Heat-bath dynamics of a solid-on-solid interface between two walls

Each site of an infinite chain has a height from 0 to 2. A configuration's weight has a factor 1/2 for each step of size 2. At rate 1 each site is redrawn given all the others. Bound the generator's gap Δ in equilibrium.

All bounds are rounded outwards (lower ones down, upper ones up). The percentage width comes from the printed bounds, as does the percentage after “at least”, which is rounded down.

Minus the generator is H = Σhᵢ, with projectors hᵢ = 1 − (conditional average over site i). In each context, with a dot for that site, the odds of 0:1:2 are
4:4:1 in 0·0
2:2:1 in 0·1 1·0
1:2:1 in 0·2 2·0
1:1:1 in 1·1
1:2:2 in 1·2 2·1
1:4:4 in 2·2

Path coupling gives Δ ≥ κ if a one-site difference between two copies always heals faster, by κ, than it spreads. The difference heals at rate 1, and spreads at the total variation by which it shifts a neighbour's law. When the site beyond is 0, 1, 2, that is:
difference | either side | worst total
0/1 | 4/45, 2/15, 3/20 | 3/10
0/2 | 7/36, 1/5, 7/36 | 2/5
1/2 | 3/20, 2/15, 4/45 | 3/10
So κ = 1 − 2/5 = 3/5.

H² is H plus anticommutators, and only nearby ones can be negative. They obey {hᵢ,hⱼ} ≥ −c(hᵢ + hⱼ), with c the largest canonical correlation below 1 between the two sites, given the rest. The leading cases, one for each nonzero value:
context | joint weights | c²
0··0 | [[4,4,1], [4,4,2], [1,2,1]] | 32400x² − 1009x + 4 = 0, x = 0.0265
0··1 | [[4,4,2], [4,4,4], [1,2,2]] | 13500x² − 515x + 2 = 0, x = 0.0338
0··2 | [[4,8,4], [4,8,8], [1,4,4]] | 32400x² − 1129x + 4 = 0, x = 0.0308
1··1 | [[2,2,1], [2,2,2], [1,2,2]] | (225x − 1)(25x − 1) = 0, x = 1/25
So c ≤ 1/5: H² ≥ (1 − 2c)H gives Δ ≥ 3/5.

The transfer matrix on 0, 1, 2 is [[2,2,1], [2,2,2], [1,2,2]]/2. From (2x − 1)(2x² − 5x − 1) = 0 its top eigenvalue is (5 + √33)/4, with eigenvector (1, 1.186, 1). Unrounded, these give P(00) = 0.10927, P(01) = 0.12961, P(02) = 0.05464, P(10) = 0.12961, P(11) = 0.15374, P(12) = 0.12961, P(20) = 0.05464, P(21) = 0.12961, P(22) = 0.10927.

Upper bounds. A test function Σₓe^(ikx)uₓ gives Δ ≤ f/S, its Dirichlet form over its variance, per site. Below, [w] is 1 where the string w occurs and 0 elsewhere. For u = height at k = 0, f sums probability × rate × |change|² over one direction of each move that contributes: 0(1→0)0 0.0407 × 4/9 × 1; 0(1→0)1 0.0483 × 2/5 × 1; 0(1→0)2 0.0407 × 1/4 × 1; 0(2→0)0 0.0102 × 4/9 × 4; 0(2→0)1 0.0241 × 2/5 × 4; 0(2→0)2 0.0203 × 1/4 × 4; 0(2→1)0 0.0102 × 4/9 × 1; 0(2→1)1 0.0241 × 2/5 × 1; 0(2→1)2 0.0203 × 1/2 × 1; 1(1→0)0 0.0483 × 2/5 × 1; 1(1→0)1 0.0572 × 1/3 × 1; 1(1→0)2 0.0483 × 1/5 × 1; 1(2→0)0 0.0241 × 2/5 × 4; 1(2→0)1 0.0572 × 1/3 × 4; 1(2→0)2 0.0483 × 1/5 × 4; 1(2→1)0 0.0241 × 2/5 × 1; 1(2→1)1 0.0572 × 1/3 × 1; 1(2→1)2 0.0483 × 2/5 × 1; 2(1→0)0 0.0407 × 1/4 × 1; 2(1→0)1 0.0483 × 1/5 × 1; 2(1→0)2 0.0407 × 1/9 × 1; 2(2→0)0 0.0203 × 1/4 × 4; 2(2→0)1 0.0483 × 1/5 × 4; 2(2→0)2 0.0407 × 1/9 × 4; 2(2→1)0 0.0203 × 1/2 × 1; 2(2→1)1 0.0483 × 2/5 × 1; 2(2→1)2 0.0407 × 4/9 × 1. S is the Fourier sum of the covariances at all distances, and both come from unrounded values. The best few distinct bounds from each length of string, with k the best multiple of π/2 or π/3 for each u:
u | mean | covariance at distance 0, 1, … | k | S | f | Δ ≤
height | 1.00 | 0.587, 0.109, 0.0203 | 0 | 0.856 | 0.547 | 0.640
[0] | 0.294 | 0.207, 0.0231, 0.00538 | 0 | 0.2666 | 0.1968 | 0.739
[1] | 0.413 | 0.242, −0.0168, 0.00116 | π | 0.2785 | 0.2398 | 0.862
[0] − [1] | −0.119 | 0.692, −0.0105, 0.00770 | π | 0.7274 | 0.6765 | 0.931
[00] | 0.109 | 0.0973, 0.0287, 0.00320 | 0 | 0.163 | 0.179 | 1.10
[01] | 0.130 | 0.113, −0.0168, 0.00116 | π | 0.149 | 0.197 | 1.33
[000] | 0.0407 | 0.0390, 0.0135, 0.00398 | 0 | 0.0751 | 0.112 | 1.50
[101] | 0.0572 | 0.0540, −0.00328, 0.00466 | π | 0.0705 | 0.110 | 1.57
Optimizing u on 2, 3, 4, 5 sites (6, 18, 54, 162 parameters, 0.2 s) gives Δ ≤ 0.63981, 0.63953, 0.63953, 0.63953 at k = 0.

Lower bounds. Let εₘ be the least nonzero level of m consecutive terms with the worst fixed boundary. Terms more than 1 apart commute, so their products are ≥ 0, and ‖h‖ ≤ 1. Squaring the block and adding its translates, as Knabe did, then gives Δ ≥ (mεₘ − 1)/(m − 1). Gosset and Mozgunov's weights j(m + 1 − j) on the terms give (25/18)(ε₃ − 3/10) at m = 3. A semidefinite program also finds a γ for which H² − γH splits into positive m-term pieces and positive distant products, so Δ ≥ γ.
m | largest matrix | εₘ ≥ | that boundary | Knabe | Gosset–Mozgunov | unknowns in the program | γ | seconds
2 | 9 | 4/5 | 1…1 | 3/5 | 3/5 | 27 | 0.6318 | 0.05
3 | 27 | 0.7323 | 1…1 | 0.598 | 0.600 | 324 | 0.63907 | 0.2
4 | 81 | 0.7004 | 1…1 | 0.600 | 0.595 | – | not run | 0.04
5 | 243 | 0.6827 | 1…1 | 0.603 | 0.590 | – | not run | 0.3

So 0.63907 ≤ Δ ≤ 0.63953, a width of 0.072% of the upper bound. The level ε₅ exceeds Δ by at least 6.7%.